Barta's bound for the Heisenberg model on a 9-site fragment of the simple cubic lattice

For 9 spins 1/2, H = Σ Sᵢ·Sⱼ over 11 bonds: 1–3, 2–3, 3–4, 3–5, 3–7, 4–6, 4–8, 5–6, 5–9, 7–8, 7–9. Bound the lowest energy E with total Sᶻ = 1/2, and the step from E to the lowest energy with Sᶻ = 3/2.

Bounds are rounded outwards (lower ones down, upper ones up) unless marked “about”. Errors and the step's range come from the printed bounds.

Rotating the sublattice {3,6,8,9} by π about z (Marshall) makes every exchange element −1/2, so E ≥ min Hψ/ψ for any ψ > 0 on the 126 configurations with 4 spins down. By Lieb–Mattis the ground state has spin (5 − 4)/2 = 1/2, so E is its energy. If a counts antiparallel bonds, ψ = 1 has Hψ/ψ = 2.75 − a. As a is at most 11 and averages 11×2×4×5/(9×8) = 55/9, −8.25 ≤ E ≤ −3.361.

Take ψ = tᵃ with t = 1.23. Exchanging an antiparallel bond's spins adds −½t^(the change in a) to the diagonal energy. The worst configuration at each a:
a | configurations | down spins of the worst | Hψ/ψ
11 | 1 | {3,6,8,9} | −2.75 − ½(6t⁻³ + 2t⁻⁴ + 3t⁻⁶) ≥ −5.233
10 | 2 | {1,4,5,7} | −2.25 − ½(t⁻² + 6t⁻³ + 3t⁻⁴) ≥ −4.848
8 | 16 | {3,4,5,7} | −1.25 − ½(2t² + 6t⁻¹) ≥ −5.202
7 | 32 | {3,4,6,7} | −0.75 − ½(3t + 3 + t⁻¹) ≥ −4.502
6 | 27 | {1,3,4,5} | −0.25 − ½(t⁴ + t² + 2t + 2t⁻¹) ≥ −4.194
5 | 33 | {4,6,8,9} | 0.25 − ½(t⁶ + 2t + 2t⁻¹) ≥ −3.525
4 | 15 | {1,4,6,8} | 0.75 − ½(t⁴ + 2t³ + t²) ≥ −3.012
So E ≥ −5.233. Raising t worsens the row a = 8, and lowering it a = 11. Numerically, those values of a hold 25% and 27% of the true state's weight.

For comparison, H is the sum of the stars of 2 and 5 bonds around {3,6,8,9}, with the minima −(2 + 2)/4 and −(5 + 2)/4, so E ≥ −3×1 − 1.75 = −4.75.

The eigenvector certifies −4.26995 ≤ E ≤ −4.26994. Barta's and Rayleigh's bounds, each optimized, with parameters counted after symmetry and errors relative to that upper end:
  tᵃ (1 parameter): −5.204 (22%) and −4.093 (4.1%)
  a factor per bond and site (6 parameters): −4.433 (3.8%) and −4.233 (0.87%)
  + pairs at distance 2 (9 parameters): −4.398 (3.0%) and −4.259 (0.26%)
  + all pairs (9 parameters): −4.398 (3.0%) and −4.259 (0.26%)
Rayleigh's best t is about 1.396, and at its unrounded value Barta's bound is about −5.6.

With 3 spins down, such functions give [−3.947, −3.764]. So by them alone the step lies between −3.947 + 4.259 = 0.312 and −3.764 + 4.398 = 0.634. That sector's eigenvector certifies [−3.77736, −3.77735], and the two eigenvectors narrow the difference to [0.49258, 0.4926].